Exactly solvable pieces for the mixed-spin (5/2, 3/2) Heisenberg model on the Lieb lattice

Spins 5/2 (A sites) and 3/2 (B sites) sit on the infinite Lieb lattice (a square lattice with an extra site on every bond). Its 2D cell has three sites (A, B1, B2), and B1(0,1) is B1 shifted by (0,1) cells. Each cell's four bonds are equivalent, with J = 1: A–B1, A–B1(0,1), A–B2, A–B2(1,0).
H = Σ J Sᵢ·Sⱼ counts each bond once, with ħ = 1. Bound the ground-state energy per site, e.

Decimal bounds are rounded outwards (lower ones down, upper ones up). Gaps and percentages come from the printed numbers.

Let c be the mean of ⟨S·S⟩ over the bonds. There are 4/3 bonds per site, so e = (4/3)c. An operator inequality on a small piece, averaged over its symmetry copies, constrains c in any state. Minimizing e under such constraints gives a lower bound. A piece's sites are numbered as listed, and a sum of spins shares its letter with its quantum number.

Single bonds allow −21/4 ≤ c ≤ 15/4 for spins 3/2 and 5/2, so e ≥ −7, with the optimum c = −21/4.

Stars.
(a) On the four-arm star {A, B1, B2, B1(0,1), B2(1,0)}, K = S₂+S₃+S₄+S₅ and T = S₁+K give S₁·K = (1/2)T(T+1) − (1/2)K(K+1) − 35/8, with minimum −35/2 at (K, T) = (6, 7/2) (next −15 at (5, 5/2), then −13 at (6, 9/2)). Its four bonds give 4c ≥ −35/2, which the last optimum's −21 violates.
By (a), e = (1/3)(4c) ≥ −35/6, now at c = −35/8.

Trial states give upper bounds.
Put B1 and B2 down and A up in every cell. Then 4 of 4 bonds are antiparallel, so c = −15/4 and e ≤ −5.
On each antiparallel bond, with i up and j down, now apply exp(−2iθ SˣᵢSʸⱼ), and write s = sin θ, u = cos θ. These gates commute, and a partner of spin S shortens a site's mean spin by u^(2S). Summing 2S over a site's partners gives m = 12 (A) and 10 (B1, B2). With g = uᵐ⁻¹, a gated bond's ⟨S·S⟩ is multiplied by gᵢgⱼ + s(gᵢ + gⱼ):
  c = −(15/4)u²⁰ − (15/4)su⁹ − (15/4)su¹¹
At s = 0.09, c ≈ −4.10519 and e ≤ −5.4735.

Each row keeps the pieces above it, except in the last column. Gaps run from the exact fractions above to the −5.4735 of the gated state, relative to its magnitude.
pieces added | inequalities kept for these pieces (the strongest for each left side) | e ≥ | gap | e ≥ from these and single bonds
single bonds | 2 | −7.0000 | 28% | −7.0000
stars | 1 | −5.8334 | 6.6% | −5.8334

So −5.8334 ≤ e ≤ −5.4735.